Shifting the density of three strictly correlated atoms on 9 sites of a simple cubic lattice

A finite lattice model has three atoms, at most one per site. The sites are A (0,0,0), B (0,1,0), C (0,1,1), D (3,0,0), E (4,0,0), F (4,1,0), G (4,0,1), H (5,0,1), J (4,1,1). The soft-core pair energy 100/(1 + r⁶/27) is rounded to w = 96, 77, 50, 18, 4, 3, 2, 1, 1, 0, 0, 0 at squared distances r² = 1, 2, 3, 5, 9, 10, 11, 16, 17, 18, 26, 27. For 0 ≤ x ≤ 1 the mean occupations are ρ = A 0.6, B 1 − x, C 0.6, D 0.2, E 0.2, F 0.2, G x, H 0.1, J 0.1. A plan is a mixture of configurations (lists of occupied sites) with these means, and V(x) is the least mean repulsion of any plan.

The pair energies are
   B  C D  E  F  G  H  J
A 96 77 4  1  1  1  0  0
B    96 3  1  1  0  0  1
C       2  0  1  1  0  1
D         96 77 77 18 50
E            96 96 77 77
F               77 50 96
G                  96 96
H                     77

Lower bounds. For a potential u on the sites, let c be the least of repulsion minus summed u over the 84 configurations. Averaging over a plan gives V(x) ≥ c + Σ u_i ρ_i(x), a line of slope u_G − u_B. Each u below is optimal at the stated x, and a configuration that attains c is in brackets.
1. At x = 0, u = (173, 192, 173, 5, 1, 2, 1, 0, 1) has c = 269 − 538 = −269 (ABC) and Σuρ = 401.3 − 191x, so V ≥ 132.3 − 191x.
2. At x = 1, u = (1, 0, 0, 2, 19, 0, 78, 18, 18) has c = 79 − 79 = 0 (ACG) and Σuρ = 8.4 + 78x, so V ≥ 8.4 + 78x.
3. Lines 1 and 2 cross at x ≈ 0.46, where u = (53, 71, 53, 11, 33, 34, 34, 0, 33) has c = 97 − 158 = −61 (ABG) and Σuρ = 153.5 − 37x, so V ≥ 92.5 − 37x.
4. Lines 1 and 3 cross at x ≈ 0.26, where u = (80, 99, 80, 5, 1, 2, 1, 0, 1) has c = 98 − 181 = −83 (ABF) and Σuρ = 196.7 − 98x, so V ≥ 113.7 − 98x.
5. Lines 2 and 3 cross at x ≈ 0.73, where u = (34, 33, 33, 28, 52, 33, 53, 0, 33) has c = 78 − 119 = −41 (ACE) and Σuρ = 99.1 + 20x, so V ≥ 58.1 + 20x.
6. Lines 3 and 4 cross at x ≈ 0.35, where u = (80, 99, 80, 37, 33, 34, 33, 0, 33) has c = 98 − 213 = −115 (ABF) and Σuρ = 219.1 − 66x, so V ≥ 104.1 − 66x.
7. Lines 3 and 5 cross at x ≈ 0.60, where u = (34, 34, 33, 27, 51, 32, 52, 0, 33) has c = 78 − 118 = −40 (ACE) and Σuρ = 99.5 + 18x, so V ≥ 59.5 + 18x.
8. Lines 2 and 5 cross at x ≈ 0.86, where u = (16, 15, 15, 17, 34, 15, 60, 0, 33) has c = 79 − 91 = −12 (ACG) and Σuρ = 50.1 + 45x, so V ≥ 38.1 + 45x.

Upper bounds. At both ends, and wherever the highest line changes, a plan attains it:
x = 0: 0.2 ABC + 0.2 ABF + 0.2 BCD + 0.2 BCE + 0.1 ABH + 0.1 ABJ costs 0.2·269 + 0.2·98 + 0.2·101 + 0.2·97 + 0.1·96 + 0.1·97 = 132.3.
Lines 1 and 4, x = 18.6/93 = 0.2: 0.2 ABF + 0.2 ACE + 0.2 BCD + 0.2 BCG + 0.1 ABH + 0.1 ABJ costs 0.2·98 + 0.2·78 + 0.2·101 + 0.2·97 + 0.1·96 + 0.1·97 = 94.1.
Lines 4 and 6, x = 9.6/32 = 0.3: 0.2 ABF + 0.2 ACE + 0.2 BCG + 0.1 ABG + 0.1 ACJ + 0.1 BCD + 0.1 BDH costs 0.2·98 + 0.2·78 + 0.2·97 + 0.1·97 + 0.1·78 + 0.1·101 + 0.1·21 = 84.3.
Lines 6 and 3, x = 11.6/29 = 0.4: 0.2 ABG + 0.2 ACE + 0.2 ACF + 0.2 BCG + 0.1 BDH + 0.1 BDJ costs 0.2·97 + 0.2·78 + 0.2·79 + 0.2·97 + 0.1·21 + 0.1·54 = 77.7.
Lines 3 and 7, x = 33/55 = 0.6: 0.4 ACG + 0.2 ACE + 0.2 BFG + 0.1 BDH + 0.1 BDJ costs 0.4·79 + 0.2·78 + 0.2·78 + 0.1·21 + 0.1·54 = 70.3.
Lines 7 and 5, x = 1.4/2 = 0.7: 0.4 ACG + 0.2 BFG + 0.1 ACE + 0.1 ADJ + 0.1 BEG + 0.1 CDH costs 0.4·79 + 0.2·78 + 0.1·78 + 0.1·54 + 0.1·97 + 0.1·20 = 72.1.
Lines 5 and 8, x = 20/25 = 0.8: 0.4 ACG + 0.2 AFG + 0.2 BEG + 0.1 CDH + 0.1 CDJ costs 0.4·79 + 0.2·79 + 0.2·97 + 0.1·20 + 0.1·53 = 74.1.
Lines 8 and 2, x = 29.7/33 = 0.9: 0.3 ACG + 0.2 AFG + 0.1 AGJ + 0.1 BEG + 0.1 CDG + 0.1 CDH + 0.1 CEG costs 0.3·79 + 0.2·79 + 0.1·97 + 0.1·97 + 0.1·80 + 0.1·20 + 0.1·97 = 78.6.
x = 1: 0.2 ACG + 0.2 AFG + 0.2 CDG + 0.2 CEG + 0.1 AGH + 0.1 AGJ costs 0.2·79 + 0.2·79 + 0.2·80 + 0.2·97 + 0.1·97 + 0.1·97 = 86.4.
Mixing neighbouring plans attains it in between, so V is exact throughout. Its greatest sag below its end-to-end chord is 36.24, and relative to that the largest gap was 86% with 2 lines, 20% with 3 or 4, 4.2% with 5 and 3.9% with 6 or 7.

At a kink two potentials are optimal, so their difference stops a combination of counts n from fluctuating:
x | slope | in every optimal plan
0.2 | −191 → −98 | n(ABC) = 2
0.3 | −98 → −66 | n(ABCH) = 2
0.4 | −66 → −37 | n(G) − 26n(D) − 27n(AC) − 28n(B) = −54, and also n(ABCD) = 2
0.6 | −37 → 18 | 18n(EG) + 16n(D) − 2n(F) − 19n(A) − 20n(C) − 37n(B) = −21, and also n(AB) = 1
0.7 | 18 → 20 | n(DEFG) − n(B) = 1
0.8 | 20 → 45 | 25n(G) + 18n(HJ) + 7n(D) = 25, and also n(DG) = 1
0.9 | 45 → 78 | n(GH) = 1
For any bias b between −191 and −98, V(x) − bx is least at x = 0.2.